# A lower bound from local energies: one C–N π bond and one C–S σ bond of the cation N#C[SH2+]

The cation CH₂NS⁺ (SMILES N#C[SH2+]). Bond lengths in Å: N–C 1.13; C–S 1.76. We keep 4 electrons in 4 atom-centred combinations of RHF/6-31G orbitals, and freeze the other 26. They are 1 = sp(C→S), 2 = sp(S→C), 3 = p(N), 4 = p(C). Only the Coulomb integrals (pp|qq) and the larger exchange integrals (pq|pq) are kept, and the mean field of the others is included in h. Off-diagonal elements of h that are smaller than 30 millihartree are dropped.

H = Σ h_pq E_pq + ½ Σ (pq|rs) (E_pq E_rs − δ_qr E_ps), where E_pq = a†_p↑ a_q↑ + a†_p↓ a_q↓. It is defined by these rounded integrals, in units of 10 millihartree, with h_pq = h_qp and (pq|rs) = (qp|rs) = (rs|pq). Any others are zero.
h11 = −231, h22 = −177, h33 = −162, h44 = −197, h12 = −36, h34 = −21
(11|11) = 81, (11|22) = 42, (11|33) = 32, (11|44) = 62, (22|22) = 57, (22|33) = 20, (22|44) = 32, (33|33) = 76, (33|44) = 38, (44|44) = 64
(14|14) = 8

Proved bounds are rounded outwards, and the gaps between them come from the printed numbers. Means, estimates and other approximate numbers below are rounded one at a time, so a list of them can miss its exact total in the last digit, and one that shows as zero may just be small. The bounds and gains that are used to compare choices come from unrounded coefficients, so a proof with rounded ones can differ from them. Choices that are combined are tuned again together, so their gains do not simply add.

The aim is to bound the lowest energy E with two up and two down electrons from below, using only a guess at the sizes of the ground state's amplitudes.

## A trial state

For an upper bound use a Gutzwiller state ψ. Start from the determinant with these molecular orbitals, given as unnormalized combinations of orbitals 1 to 4:
two electrons in each of (20, 19, 0, 0) and (0, 0, 19, 20)
Expand it in occupations of the original orbitals, and multiply each term by g_p for every doubly occupied p, with g = (0.85, 0.85, 0.7, 0.7).
Let z1 be the number of electrons in orbital 1 minus one, m1 its up electrons minus its down electrons, and so on. Summing exactly over the determinants of ψ gives, after rounding,
⟨z⟩ ≈ (0.04, −0.04, −0.03, 0.03)
⟨z²⟩ ≈ (0.42, 0.42, 0.33, 0.33)
The off-diagonal elements of h contribute −110.44 to its energy and the rest of H −523.33, both rounded up, so E ≤ −633.77.

## One square for each pair of determinants

Choose any positive number u_I for each determinant I. If H connects I and J by the element t, take the vector v = u_J |I⟩ ± u_I |J⟩, with the sign of t. The nonnegative operator |t| v v†/(u_I u_J) has that same element, and has |t| u_J/u_I and |t| u_I/u_J on its diagonal. Subtracting one of these for every such pair leaves a diagonal operator, with the values
e_I = H_II − Σ_J |H_IJ| u_J/u_I, summed over J ≠ I.
So E is at least the lowest of these local energies, which is Barta's inequality. The off-diagonal elements of H are the h_pq, for an electron that moves between p and q, and the exchange integrals (pq|pq), for two opposite spins that change places or a pair that moves. Measure the local energies from −552, the lowest H_II, and write a determinant by what each orbital holds.

Taking every u = 1 gives Gershgorin's bound.

The lowest local energies are those of these determinants, and of any with the same sum:
|↑↓↓↑⟩: 3 − 2·36 − 2·21 = −111
|↑↓↑↓⟩: 11 − 2·36 − 2·21 − 8 = −111
|20↑↓⟩: 30 − 2·36 − 2·21 = −84
So E ≥ −552 − 111 = −663. The mean local energy, weighted by u², is about −39.39.
That mean is the energy of u itself when the signs are ignored, so no choice of u can give a bound above it.

## Improving the guess

Raising u for a determinant raises its own local energy and lowers its neighbours'. So u should grow where the local energy is lowest. Take u to be a product of factors g^f, like a Jastrow factor, where each f is a simple function of the occupations. These are the families to try:
- each orbital's charge: z1, z2, z3, z4
- Gutzwiller factors: z1², z2², z3², z4²
- spins across the strong hops: m1 m2, m3 m4
- charges across the strong hops: z1 z2, z3 z4
- both ends of a strong hop charged: z1² z2², z3² z4²
- other pairs of charges: z1 z3, z1 z4, z2 z3, z2 z4
- other coupled spins: m1 m4
A family is promising if it accounts for much of the variation in the local energy. So each round shows the share of its variance, weighted by u², that a least-squares fit gains from the family. But the bound depends only on the lowest local energies, so a family helps only if it tells those determinants from their neighbours. The last column is the lowest local energy with that family added, when all the g are tuned to make it highest (computed, not proved). We take the best by that column, for up to four rounds. After each choice we tune the g with a preference for values near 1, round them, and then adjust them in steps of 0.01 to raise the bound. That preference, as well as the rounding, can leave the bound below the value in the table.

## Round 1

| family | share of the variance | lowest local energy |
| --- | --- | --- |
| each orbital's charge | 13% | −111.0 |
| Gutzwiller factors | 18% | −92.7 |
| spins across the strong hops | 46% | −92.7 |
| charges across the strong hops | 31% | −95.3 |
| both ends of a strong hop charged | 0% | −92.7 |
| other pairs of charges | 63% | −111.0 |
| other coupled spins | 6% | −111.0 |

Take Gutzwiller factors. Tuning, rounding and adjusting the g gives
u = 0.91^(z1²) · 0.92^(z2²) · 0.92^(z3²) · 0.92^(z4²)

The lowest local energies are those of these determinants, and of any with the same sum, where the ratios are shown rounded:
|↑↓↓↑⟩: 3 − 72·0.8372 − 42·0.8464 ≈ −92.83
|↑↓↑↓⟩: 11 − 72·0.8372 − 42·0.8464 − 8·1.0000 ≈ −92.83
|2020⟩: 51 − 72·1.19446 − 42·1.18147 − 8·1.00000 ≈ −92.62
So E ≥ −552 − 92.83 = −644.83. The mean local energy, weighted by u², is about −42.29.

## Round 2

| family | share of the variance | lowest local energy |
| --- | --- | --- |
| each orbital's charge | 13% | −92.3 |
| spins across the strong hops | 39% | −92.7 |
| charges across the strong hops | 50% | −89.7 |
| both ends of a strong hop charged | 17% | −92.7 |
| other pairs of charges | 52% | −85.9 |
| other coupled spins | 8% | −92.7 |

Take other pairs of charges. Tuning, rounding and adjusting the g gives
u = 0.92^(z1²) · 0.91^(z2²) · 0.83^(z3²) · 0.83^(z4²) · 1.65^(z1 z3) · 1.59^(z1 z4) · 1.58^(z2 z3) · 1.65^(z2 z4)

The lowest local energies are those of these determinants, and of any with the same sum, where the ratios are shown rounded:
|↑↓↓↑⟩: 3 − 72·0.8372 − 42·0.6889 ≈ −86.21
|↑↓↑↓⟩: 11 − 72·0.8372 − 42·0.6889 − 8·1.0000 ≈ −86.21
|2002⟩: 73 − 72·1.29445 − 42·1.57310 ≈ −86.27
So E ≥ −552 − 86.28 = −638.28. The mean local energy, weighted by u², is about −57.78.

## Round 3

| family | share of the variance | lowest local energy |
| --- | --- | --- |
| each orbital's charge | 8% | −84.5 |
| spins across the strong hops | 50% | −85.9 |
| charges across the strong hops | 0% | −85.9 |
| both ends of a strong hop charged | 1% | −85.9 |
| other coupled spins | 12% | −85.9 |

Take each orbital's charge. Tuning, rounding and adjusting the g gives
u = 0.9^(z1²) · 0.9^(z2²) · 0.84^(z3²) · 0.84^(z4²) · 1.65^(z1 z3) · 1.57^(z1 z4) · 1.57^(z2 z3) · 1.65^(z2 z4) · 0.99^(z1) · 0.95^(z2) · 1.01^(z3) · 1.05^(z4)

The lowest local energies are those of these determinants, and of any with the same sum, where the ratios are shown rounded:
|↑↓↓↑⟩: 3 − 36·0.844 − 36·0.777 − 21·0.734 − 21·0.679 ≈ −85.03
|↑↓↑↓⟩: 11 − 36·0.844 − 36·0.777 − 21·0.734 − 21·0.679 − 8·1.000 ≈ −85.03
|20↑↓⟩: 30 − 72·1.1847 − 21·0.7497 − 21·0.6641 ≈ −84.99
So E ≥ −552 − 85.03 = −637.03. The mean local energy, weighted by u², is about −57.07.

## Round 4

| family | share of the variance | lowest local energy |
| --- | --- | --- |
| spins across the strong hops | 48% | −84.5 |
| charges across the strong hops | 0% | −84.5 |
| both ends of a strong hop charged | 1% | −84.5 |
| other coupled spins | 11% | −84.5 |

None of these beats the previous table's best by more than 2 millihartree, so stop.

## Where the slack is

The bound is about 3.26 below the upper bound. In ψ the squares account for 1.92 of that, and local energies above the lowest for 1.33. Rounding accounts for the remaining 0.01. A perfect u would give about −634.21 (computed, not proved), which is the lowest energy if every off-diagonal element of H is made negative. That is E itself, to these digits, so the fermions' signs cost nothing here.

## Result

So −637.03 ≤ E ≤ −633.77 is proved for this Hamiltonian. The window is 3.26 wide (about 33 millihartree). Diagonalizing in floating point gives E ≈ −634.21, which isn't part of the proof.

# The same method for one C–N π bond and one C–S σ bond of the cation N#C[SH2+] with its N–C bond stretched to 1.35 Å

The cation CH₂NS⁺ (SMILES N#C[SH2+]), with its N–C bond stretched from 1.13 to 1.35 Å. Bond lengths in Å: C–S 1.76. We keep 4 electrons in 4 atom-centred combinations of RHF/6-31G orbitals, and freeze the other 26. They are 1 = sp(C→S), 2 = sp(S→C), 3 = p(N), 4 = p(C). Only the Coulomb integrals (pp|qq) and the larger exchange integrals (pq|pq) are kept, and the mean field of the others is included in h. Off-diagonal elements of h that are smaller than 30 millihartree are dropped.

H = Σ h_pq E_pq + ½ Σ (pq|rs) (E_pq E_rs − δ_qr E_ps), where E_pq = a†_p↑ a_q↑ + a†_p↓ a_q↓. It is defined by these rounded integrals, in units of 10 millihartree, with h_pq = h_qp and (pq|rs) = (qp|rs) = (rs|pq). Any others are zero.
h11 = −226, h22 = −175, h33 = −156, h44 = −190, h12 = −36, h34 = −14
(11|11) = 81, (11|22) = 42, (11|33) = 29, (11|44) = 60, (22|22) = 57, (22|33) = 19, (22|44) = 32, (33|33) = 73, (33|44) = 34, (44|44) = 62
(14|14) = 8

The aim is to bound the lowest energy E with two up and two down electrons from below, using only a guess at the sizes of the ground state's amplitudes.

## A trial state

For an upper bound use a Gutzwiller state ψ. Start from the determinant with these molecular orbitals, given as unnormalized combinations of orbitals 1 to 4:
two electrons in each of (20, 19, 0, 0) and (0, 0, 1, 1)
Expand it in occupations of the original orbitals, and multiply each term by g_p for every doubly occupied p, with g = (0.8, 0.85, 0.55, 0.55).
Summing exactly over the determinants of ψ gives, after rounding,
⟨z⟩ ≈ (0.02, −0.02, 0.00, 0.00)
⟨z²⟩ ≈ (0.40, 0.40, 0.23, 0.23)
The off-diagonal elements of h contribute −94.31 to its energy and the rest of H −516.37, both rounded up, so E ≤ −610.68.

## One square for each pair of determinants

The off-diagonal elements of H are the h_pq, for an electron that moves between p and q, and the exchange integrals (pq|pq), for two opposite spins that change places or a pair that moves. Measure the local energies from −541, the lowest H_II, and write a determinant by what each orbital holds.

Taking every u = 1 gives Gershgorin's bound.

The lowest local energies are those of these determinants, and of any with the same sum:
|↑↓↓↑⟩: 2 − 2·36 − 2·14 = −98
|↑↓↑↓⟩: 10 − 2·36 − 2·14 − 8 = −98
|20↑↓⟩: 28 − 2·36 − 2·14 = −72
So E ≥ −541 − 98 = −639. The mean local energy, weighted by u², is about −30.64.

## Improving the guess

Take u to be a product of factors g^f, like a Jastrow factor, where each f is a simple function of the occupations. These are the families to try:
- each orbital's charge: z1, z2, z3, z4
- Gutzwiller factors: z1², z2², z3², z4²
- spins across the strong hops: m1 m2, m3 m4
- charges across the strong hops: z1 z2, z3 z4
- both ends of a strong hop charged: z1² z2², z3² z4²
- other pairs of charges: z1 z3, z1 z4, z2 z3, z2 z4
- other coupled spins: m1 m4
The last column is the lowest local energy with that family added, when all the g are tuned to make it highest (computed, not proved).

## Round 1

| family | share of the variance | lowest local energy |
| --- | --- | --- |
| each orbital's charge | 12% | −98.0 |
| Gutzwiller factors | 22% | −81.2 |
| spins across the strong hops | 44% | −81.2 |
| charges across the strong hops | 28% | −83.7 |
| both ends of a strong hop charged | 1% | −81.2 |
| other pairs of charges | 64% | −98.0 |
| other coupled spins | 5% | −98.0 |

Take spins across the strong hops. Tuning, rounding and adjusting the g gives
u = 0.84^(m1 m2) · 0.81^(m3 m4)

The lowest local energies are those of these determinants, and of any with the same sum, where the ratios are shown rounded:
|↑↓↓↑⟩: 2 − 72·0.84 − 28·0.81 ≈ −81.16
|20↑↓⟩: 28 − 72·1.19048 − 28·0.81000 ≈ −80.39
|2020⟩: 47 − 72·1.1905 − 28·1.2346 − 8·1.0000 ≈ −81.28
So E ≥ −541 − 81.29 = −622.29. The mean local energy, weighted by u², is about −40.39.

## Round 2

| family | share of the variance | lowest local energy |
| --- | --- | --- |
| each orbital's charge | 11% | −79.1 |
| Gutzwiller factors | 5% | −81.2 |
| charges across the strong hops | 31% | −78.9 |
| both ends of a strong hop charged | 0% | −81.2 |
| other pairs of charges | 44% | −74.3 |
| other coupled spins | 0% | −80.0 |

Take other pairs of charges. Tuning, rounding and adjusting the g gives
u = 0.84^(m1 m2) · 0.58^(m3 m4) · 1.59^(z1 z3) · 1.5^(z1 z4) · 1.5^(z2 z3) · 1.59^(z2 z4)

The lowest local energies are those of these determinants, and of any with the same sum, where the ratios are shown rounded:
|↑↓↓↑⟩: 2 − 72·0.84 − 28·0.58 ≈ −74.72
|20↑↓⟩: 28 − 72·1.19 − 14·0.65 − 14·0.52 ≈ −74.06
|2002⟩: 76 − 72·1.3376 − 28·1.9372 ≈ −74.55
So E ≥ −541 − 74.72 = −615.72. The mean local energy, weighted by u², is about −61.24.

## Round 3

| family | share of the variance | lowest local energy |
| --- | --- | --- |
| each orbital's charge | 12% | −72.4 |
| Gutzwiller factors | 4% | −74.3 |
| charges across the strong hops | 4% | −74.3 |
| both ends of a strong hop charged | 5% | −74.3 |
| other coupled spins | 1% | −72.6 |

Take each orbital's charge. Tuning, rounding and adjusting the g gives
u = 0.81^(m1 m2) · 0.58^(m3 m4) · 1.58^(z1 z3) · 1.51^(z1 z4) · 1.5^(z2 z3) · 1.59^(z2 z4) · 1.03^(z1) · 0.97^(z2) · 0.99^(z4)

The lowest local energies are those of these determinants, and of any with the same sum, where the ratios are shown rounded:
|02↑↓⟩: 38 − 72·1.31 − 14·0.64 − 14·0.53 ≈ −72.70
|2020⟩: 47 − 72·1.04825 − 28·1.53894 − 8·0.14638 ≈ −72.74
|0220⟩: 85 − 72·1.4540 − 28·1.8932 ≈ −72.70
So E ≥ −541 − 72.74 = −613.74. The mean local energy, weighted by u², is about −61.72.

## Round 4

| family | share of the variance | lowest local energy |
| --- | --- | --- |
| Gutzwiller factors | 4% | −72.4 |
| charges across the strong hops | 4% | −72.4 |
| both ends of a strong hop charged | 6% | −72.4 |
| other coupled spins | 1% | −70.6 |

Take other coupled spins. Tuning, rounding and adjusting the g gives
u = 0.83^(m1 m2) · 0.58^(m3 m4) · 1.6^(z1 z3) · 1.52^(z1 z4) · 1.52^(z2 z3) · 1.6^(z2 z4) · 1.03^(z1) · 0.97^(z2) · 1.01^(z3) · 1.04^(m1 m4)

The lowest local energies are those of these determinants, and of any with the same sum, where the ratios are shown rounded:
|↑↓↓↑⟩: 2 − 36·0.8474 − 36·0.7516 − 14·0.5633 − 14·0.5522 ≈ −71.18
|↑↓↑↓⟩: 10 − 36·0.9166 − 36·0.8129 − 14·0.6092 − 14·0.5972 − 8·0.2317 ≈ −71.01
|2020⟩: 47 − 72·1.0240 − 28·1.5406 − 8·0.1438 ≈ −71.02
So E ≥ −541 − 71.19 = −612.19. The mean local energy, weighted by u², is about −61.86.

## Where the slack is

The bound is about 1.51 below the upper bound. In ψ the squares account for 0.76 of that, and local energies above the lowest for 0.74. Rounding accounts for the remaining 0.01. A perfect u would give about −611.18 (computed, not proved), which is the lowest energy if every off-diagonal element of H is made negative. That is E itself, to these digits, so the fermions' signs cost nothing here.

## Result

So −612.19 ≤ E ≤ −610.68 is proved for this Hamiltonian. The window is 1.51 wide (about 15 millihartree). Diagonalizing in floating point gives E ≈ −611.18, which isn't part of the proof.

# The same method for one C–N π bond and one C–S σ bond of the cation N#C[SH2+] with its N–C bond stretched to 1.90 Å

The cation CH₂NS⁺ (SMILES N#C[SH2+]), with its N–C bond stretched from 1.13 to 1.90 Å. Bond lengths in Å: C–S 1.76. We keep 4 electrons in 4 atom-centred combinations of RHF/6-31G orbitals, and freeze the other 26. They are 1 = sp(C→S), 2 = sp(S→C), 3 = p(N), 4 = p(C). Only the Coulomb integrals (pp|qq) and the larger exchange integrals (pq|pq) are kept, and the mean field of the others is included in h. Off-diagonal elements of h that are smaller than 30 millihartree are dropped.

H = Σ h_pq E_pq + ½ Σ (pq|rs) (E_pq E_rs − δ_qr E_ps), where E_pq = a†_p↑ a_q↑ + a†_p↓ a_q↓. It is defined by these rounded integrals, in units of 10 millihartree, with h_pq = h_qp and (pq|rs) = (qp|rs) = (rs|pq). Any others are zero.
h11 = −221, h22 = −177, h33 = −120, h44 = −192, h12 = −35, h34 = −6
(11|11) = 75, (11|22) = 40, (11|33) = 25, (11|44) = 57, (22|22) = 56, (22|33) = 17, (22|44) = 31, (33|33) = 71, (33|44) = 26, (44|44) = 57
(14|14) = 5

The aim is to bound the lowest energy E with two up and two down electrons from below, using only a guess at the sizes of the ground state's amplitudes.

## A trial state

For an upper bound use a Gutzwiller state ψ. Start from the determinant with these molecular orbitals, given as unnormalized combinations of orbitals 1 to 4:
two electrons in each of (19, 20, 0, 0) and (0, 0, 7, 20)
Expand it in occupations of the original orbitals, and multiply each term by g_p for every doubly occupied p, with g = (0.85, 0.8, 0.4, 0.4).
Summing exactly over the determinants of ψ gives, after rounding,
⟨z⟩ ≈ (−0.02, 0.02, −0.39, 0.39)
⟨z²⟩ ≈ (0.40, 0.40, 0.40, 0.40)
The off-diagonal elements of h contribute −77.966 to its energy and the rest of H −504.809, both rounded up, so E ≤ −582.77.

## One square for each pair of determinants

The off-diagonal elements of H are the h_pq, for an electron that moves between p and q, and the exchange integrals (pq|pq), for two opposite spins that change places or a pair that moves. Measure the local energies from −519, the lowest H_II, and write a determinant by what each orbital holds.

Taking every u = 1 gives Gershgorin's bound.

The lowest local energies are those of these determinants, and of any with the same sum:
|↑↓↓↑⟩: 0 − 2·35 − 2·6 = −82
|↑↓↑↓⟩: 5 − 2·35 − 2·6 − 5 = −82
|↑↓02⟩: 5 − 2·35 − 2·6 = −77
So E ≥ −519 − 82 = −601. The mean local energy, weighted by u², is about −21.47.

## Improving the guess

Take u to be a product of factors g^f, like a Jastrow factor, where each f is a simple function of the occupations. These are the families to try:
- each orbital's charge: z1, z2, z3, z4
- Gutzwiller factors: z1², z2², z3², z4²
- spins across the strong hops: m1 m2
- charges across the strong hops: z1 z2
- both ends of a strong hop charged: z1² z2²
- other pairs of charges: z1 z3, z1 z4, z2 z4, z3 z4
- other coupled spins: m1 m4, m3 m4
The last column is the lowest local energy with that family added, when all the g are tuned to make it highest (computed, not proved).

## Round 1

| family | share of the variance | lowest local energy |
| --- | --- | --- |
| each orbital's charge | 43% | −82.0 |
| Gutzwiller factors | 21% | −75.8 |
| spins across the strong hops | 19% | −75.8 |
| charges across the strong hops | 12% | −76.2 |
| both ends of a strong hop charged | 1% | −75.8 |
| other pairs of charges | 27% | −79.8 |
| other coupled spins | 24% | −79.3 |

Take Gutzwiller factors. Tuning, rounding and adjusting the g gives
u = 0.96^(z1²) · 0.96^(z2²) · 0.98^(z3²) · 0.96^(z4²)

The lowest local energies are those of these determinants, and of any with the same sum, where the ratios are shown rounded:
|↑↓↓↑⟩: 0 − 70·0.9216 − 12·0.9408 ≈ −75.80
|↑↓↑↓⟩: 5 − 70·0.9216 − 12·0.9408 − 5·1.0000 ≈ −75.80
|0202⟩: 18 − 70·1.085 − 12·1.063 − 5·1.000 ≈ −75.71
So E ≥ −519 − 75.81 = −594.81. The mean local energy, weighted by u², is about −22.72.

## Round 2

| family | share of the variance | lowest local energy |
| --- | --- | --- |
| each orbital's charge | 44% | −69.0 |
| spins across the strong hops | 20% | −75.8 |
| charges across the strong hops | 22% | −73.6 |
| both ends of a strong hop charged | 7% | −75.8 |
| other pairs of charges | 24% | −68.6 |
| other coupled spins | 20% | −74.5 |

Take other pairs of charges. Tuning, rounding and adjusting the g gives
u = 0.91^(z1²) · 0.92^(z2²) · 0.74^(z3²) · 0.73^(z4²) · 1.34^(z1 z3) · 1.58^(z1 z4) · 1.34^(z2 z4) · 0.64^(z3 z4)

The lowest local energies are those of these determinants, and of any with the same sum, where the ratios are shown rounded:
|↑↓↓↑⟩: 0 − 70·0.8372 − 12·0.8441 ≈ −68.73
|↑↓↑↓⟩: 5 − 70·0.8372 − 12·0.8441 − 5·1.0000 ≈ −68.73
|20↑↓⟩: 25 − 70·1.19446 − 6·0.95924 − 6·0.74271 ≈ −68.82
So E ≥ −519 − 68.83 = −587.83. The mean local energy, weighted by u², is about −34.49.

## Round 3

| family | share of the variance | lowest local energy |
| --- | --- | --- |
| each orbital's charge | 43% | −65.7 |
| spins across the strong hops | 23% | −68.6 |
| charges across the strong hops | 0% | −68.6 |
| both ends of a strong hop charged | 0% | −68.6 |
| other coupled spins | 23% | −68.2 |

Take each orbital's charge. Tuning, rounding and adjusting the g gives
u = 1.02^(z1²) · 0.82^(z2²) · 0.58^(z3²) · 0.67^(z4²) · 1.17^(z1 z3) · 1.26^(z1 z4) · 1.24^(z2 z4) · 0.95^(z3 z4) · 0.87^(z1) · 0.86^(z2) · 0.73^(z3) · 1.89^(z4)

The lowest local energies are those of these determinants, and of any with the same sum, where the ratios are shown rounded:
|↑↓↓↑⟩: 0 − 35·0.8461 − 35·0.8268 − 6·1.0591 − 6·0.1580 ≈ −65.85
|↑↓↑↓⟩: 5 − 35·0.8461 − 35·0.8268 − 6·1.0591 − 5·1.0000 − 6·0.1580 ≈ −65.85
|0202⟩: 18 − 70·1.05044 − 12·0.82006 − 5·0.09085 ≈ −65.83
So E ≥ −519 − 65.86 = −584.86. The mean local energy, weighted by u², is about −37.76.

## Round 4

| family | share of the variance | lowest local energy |
| --- | --- | --- |
| spins across the strong hops | 27% | −65.7 |
| charges across the strong hops | 0% | −65.7 |
| both ends of a strong hop charged | 0% | −65.7 |
| other coupled spins | 27% | −64.4 |

Take other coupled spins. Tuning, rounding and adjusting the g gives
u = 0.99^(z1²) · 0.85^(z2²) · 0.9^(z3²) · 0.97^(z4²) · 1.15^(z1 z3) · 1.17^(z1 z4) · 1.19^(z2 z4) · 0.74^(z3 z4) · 0.89^(z1) · 0.87^(z2) · 0.7^(z3) · 1.85^(z4) · 1.03^(m1 m4) · 0.37^(m3 m4)

The lowest local energies are those of these determinants, and of any with the same sum, where the ratios are shown rounded:
|↑↓↓↑⟩: 0 − 35·0.8358 − 35·0.7986 − 6·1.1200 − 6·0.1604 ≈ −64.89
|↑↓02⟩: 5 − 35·0.962 − 35·0.736 − 6·0.893 − 6·0.842 ≈ −64.84
|↑↓↑↓⟩: 5 − 35·0.887 − 35·0.847 − 6·1.188 − 6·0.170 − 5·0.137 ≈ −64.52
So E ≥ −519 − 64.89 = −583.89. The mean local energy, weighted by u², is about −55.07.

## Where the slack is

The bound is about 1.12 below the upper bound. In ψ the squares account for 0.47 of that, and local energies above the lowest for 0.64. Rounding accounts for the remaining 0.01. A perfect u would give about −583.17 (computed, not proved), which is the lowest energy if every off-diagonal element of H is made negative. That is E itself, to these digits, so the fermions' signs cost nothing here.

## Result

So −583.89 ≤ E ≤ −582.77 is proved for this Hamiltonian. The window is 1.12 wide (about 11 millihartree). Diagonalizing in floating point gives E ≈ −583.17, which isn't part of the proof.